A two-dimensional donor in a magnetic field, with a flux line: moment bounds

In effective atomic units H = ½(p + A)² − 1/r in the continuum plane, with A_φ = 0.1r + (1/3)/r and no spin. Enclose E, the lowest level that goes as e^(imφ) with m = −2 and vanishes at the origin.

Bounds are rounded outwards (lower ones down, upper ones up). Gaps and percentages come from the printed numbers.

The radial potential is (25/18)/r² − 1/r − 1/6 + 0.005r². Without the charge, the lowest radial function is g = r^(5/3) exp(−0.05r²), at 0.1. Write E = 0.1 − b. Then b > 0, and dropping the r² term gives b ≤ 946/2535.

The true radial function ψ is positive, so μⱼ = ∫rʲgψ dr are moments of a positive measure. Testing the equation against rʲg gives (b + 0.1j)μⱼ₊₁ = μⱼ + ½j(j + 10/3)μⱼ₋₁. From μ₀ = 1,
  μ₁ = 1/b
  μ₂ = (μ₁ + (13/6)μ₀)/(b + 0.1) = (30 + 65b)/[3b(1 + 10b)]
  μ₃ = (μ₂ + (16/3)μ₁)/(b + 0.2) = (230 + 1125b)/[3b(1 + 10b)(1 + 5b)]
  μ₄ = (μ₃ + (19/2)μ₂)/(b + 0.3) = (5150 + 31675b + 30875b²)/[3b(1 + 10b)(1 + 5b)(3 + 10b)]
  μ₅ = (μ₄ + (44/3)μ₃)/(b + 0.4) = (229050 + 1723625b + 2938125b²)/[9b(1 + 10b)(1 + 5b)(3 + 10b)(2 + 5b)]
  μ₆ = (μ₅ + (125/6)μ₄)/(b + 0.5) = (1745600 + 14584750b + 33391875b² + 19296875b³)/[9b(1 + 10b)(1 + 5b)(3 + 10b)(2 + 5b)(1 + 2b)]

So every Hankel determinant of the moments is positive. Each is cleared of positive factors here, and solved within the interval left so far.
  μ₀μ₂ − μ₁²: −3 + 65b² > 0, so b ≥ 0.21483.
  μ₁μ₃ − μ₂²: −42 + 375b + 2005b² − 4225b³ > 0, which gains nothing at this precision.
  3×3, from μ₀ to μ₄: −126 + 3627b + 1950b² − 301890b³ − 632600b⁴ + 3828250b⁵ + 9295000b⁶ > 0, so b ≥ 0.25655.
  3×3, from μ₁ to μ₅: 4284 − 1080900b − 2490225b² + 126820650b³ + 768116000b⁴ − 212226250b⁵ − 9278481250b⁶ − 14893125000b⁷ > 0, so b ≤ 0.28274.

To illustrate, take b a little off the final result. At b = 0.264, μ₁ to μ₆ are 3.78788, 16.3586, 78.7945, 415.251, 2365.82 and 14420.0, and the matrix from μ₀ has pivots 1.00, 2.01, 6.77 and −28. At b = 0.268, μ₁ to μ₇ are 3.73134, 16.0272, 76.7686, 403.217, 2289.16, 13918.6 and 89879.0, and the matrix from μ₁ has pivots 3.73, 7.93, 28.7 and −170. So both are excluded.

Exact root isolation continues this, with abs(b) taken at the last upper bound:
last moment | degree in b | b ≥ | b ≤ | gap/abs(b) | seconds
μ₂ | 2 | 0.21 | 0.38 | 0.64 | <0.001
μ₃ | 3 | 0.21 | 0.38 | 0.64 | 0.001
μ₄ | 6 | 0.25 | 0.38 | 0.49 | 0.003
μ₅ | 7 | 0.256 | 0.283 | 0.10 | 0.004
μ₆ | 12 | 0.264 | 0.283 | 0.071 | 0.006
μ₇ | 14 | 0.2646 | 0.2671 | 0.0094 | 0.008
μ₈ | 20 | 0.2657 | 0.2671 | 0.0053 | 0.01
μ₉ | 22 | 0.26570 | 0.26595 | 9.4e-4 | 0.02
μ₁₀ | 30 | 0.26583 | 0.26595 | 4.5e-4 | 0.04
μ₁₁ | 33 | 0.265831 | 0.265854 | 8.7e-5 | 0.05
μ₁₂ | 42 | 0.2658438 | 0.2658535 | 3.6e-5 | 0.1
μ₁₃ | 45 | 0.2658438 | 0.2658459 | 7.9e-6 | 0.1
μ₁₄ | 56 | 0.26584502 | 0.26584582 | 3.0e-6 | 0.2
So −0.16584582 ≤ E ≤ −0.16584502. First-order theory gives b ≈ √0.1·Γ(13/6)/Γ(8/3) ≈ 0.2275, which understates the binding by 14%.